Handy–Bessis bounds for a linear rotor in the potential 4 cos²θ, with M = 2

A linear rigid rotor at an angle θ to a field has H = J² + V, with V = 4 cos²θ, in units of its rotational constant. Its angular momentum about the field is M = 2, and J is not truncated. Bound the lowest level of this sector, E₀.

Bounds, including derived ones, are rounded outwards (lower ones down, upper ones up). Widths and widening factors come from the printed numbers.

Let z = cos θ, with a prime for d/dz. The lowest state has no node, so μₜ = ∫zᵗ Gψ dz, with G = (1 − z²), are the moments of a positive measure. For a test function Gh, (H − E)Gh = GR with
  R = (z² − 1)h″ + 6zh′ + (4z² + 6 − E)h.
At E = E₀, ∫GRψ dz = 0. Taking h = zᵗ for even t gives
  4μₜ₊₂ + [(t + 2)(t + 3) − E]μₜ − t(t − 1)μₜ₋₂ = 0
With μ₀ = 1, in terms of E alone,
  μ₂ = −1.5 + 0.25E
  μ₄ = (128 − 26E + E²)/16
  μ₆ = (−5664 + 1268E − 68E² + E³)/64
  μ₈ = (423168 − 100080E + 6284E² − 140E³ + E⁴)/256
  μ₁₀ = (−47817216 + 11716000E − 806552E² + 21908E³ − 250E⁴ + E⁵)/1024

Their Hankel matrix must be positive, also when weighted by 1 − z². For instance,
  μ₄ − μ₂² = 5.75 − 0.875E ≥ 0
  μ₂μ₆ − μ₄² = (8800 − 3308E + 372E² − 11E³)/128 ≥ 0
Where that fails, some h has R > 0, which the integral above forbids at E₀. At E = 6.4,
  h = −z² + 4.7
  h′ = −2z
  h″ = −2
  R = −4z⁴ + 5.2z² + 0.12
R is positive for −1 < z < 1, with minimum 0.12 at z = 0. As h > 0 too, the local energy E + R/h exceeds E, and E₀ > 6.4 (Barta).
At E = 6.58,
  h = z² − 3.6
  h′ = 2z
  h″ = 2
  R = 4z⁴ − 0.98z² + 0.088
R is positive for −1 < z < 1, with minimum 0.028 at z ≈ ±0.350. Here h < 0, so the local energy E + R/h is below E, and E₀ < 6.58.
The table has the best bounds found as more moments are used, each with an exactly checked h. Diagonalization guides the search for E. The interval's width is relative to the first excitation energy in this sector, E₁ − E₀ ≈ 6.76.

moments up to | largest parity block | E₀ | width | seconds
z² | 1 | [5.9, 10.1] | 0.62 | 0.02
z⁴ | 2 | [6.45, 6.572] | 0.018 | 0.04
z⁶ | 2 | [6.5418, 6.5442] | 3.6×10⁻⁴ | 0.04
z⁸ | 3 | [6.542476, 6.542504] | 4.1×10⁻⁶ | 0.04
z¹⁰ | 3 | [6.54249520, 6.54249542] | 3.3×10⁻⁸ | 0.05

With moments up to z⁴: leaving out the matrix weighted by 1 − z² widens the interval to [5.9, 6.572], by a factor of 5.5.

E₀ is concave in the coefficient of z² in V, with slope ⟨z²⟩. The same method gives E₀ ≥ 6.4120065 at 3 and E₀ ≥ 6.6698568 at 5. The chords to E₀ ≤ 6.54249542 at 4 put ⟨z²⟩ in [0.1273, 0.1305], and diagonalization gives 0.1289.

Perturbation theory about the free rotor multiplies its lowest state by 1 + h₁ + h₂ + …, with
  h₁ = −(2/7)z²
  h₂ = (48z² + 98z⁴)/3087
Its partial sums, of the terms as rounded, compare with the best bounds on E₀ as follows.

order | energy term | sum | (sum − nearer bound)/(E₁ − E₀)
0 and 1 | 46/7 ≈ 6.571428571 | 6.571428571 | 0.0043
2 | −32/1029 ≈ −0.031098154 | 6.540330417 | −3.2×10⁻⁴
3 | 1280/554631 ≈ 0.002307841 | 6.542638258 | 2.1×10⁻⁵
4 | ≈ −0.000149052 | 6.542489206 | −8.9×10⁻⁷
5 | ≈ 0.000005909 | 6.542495115 | −1.3×10⁻⁸
6 | ≈ 0.000000226 | 6.542495341 | inside the bounds

Let E* be the lowest level for M = 3. With test functions (1 − z²)^(3/2) h,
  R = (z² − 1)h″ + 8zh′ + (4z² + 12 − E)h
  4μₜ₊₂ + [(t + 3)(t + 4) − E]μₜ − t(t − 1)μₜ₋₂ = 0
  μ₂ = −3 + 0.25E
  μ₄ = (368 − 42E + E²)/16
  μ₆ = (−21184 + 2768E − 98E² + E³)/64
At E = 12.34,
  h = −z² + 5.6
  h′ = −2z
  h″ = −2
  R = −4z⁴ + 4.74z² + 0.096
R is positive for −1 < z < 1, with minimum 0.096 at z = 0. Also h > 0, so E* > 12.34.
At E = 12.45,
  h = z² − 4.6
  h′ = 2z
  h″ = 2
  R = 4z⁴ − 0.85z² + 0.07
R is positive for −1 < z < 1, with minimum 0.025 at z ≈ ±0.326. Here h < 0, so the local energy E + R/h is below E, and E* < 12.45.
Moments up to z¹⁰ put E* in [12.42928952, 12.42928959], and E* − E₀ in [5.88679410, 5.88679439].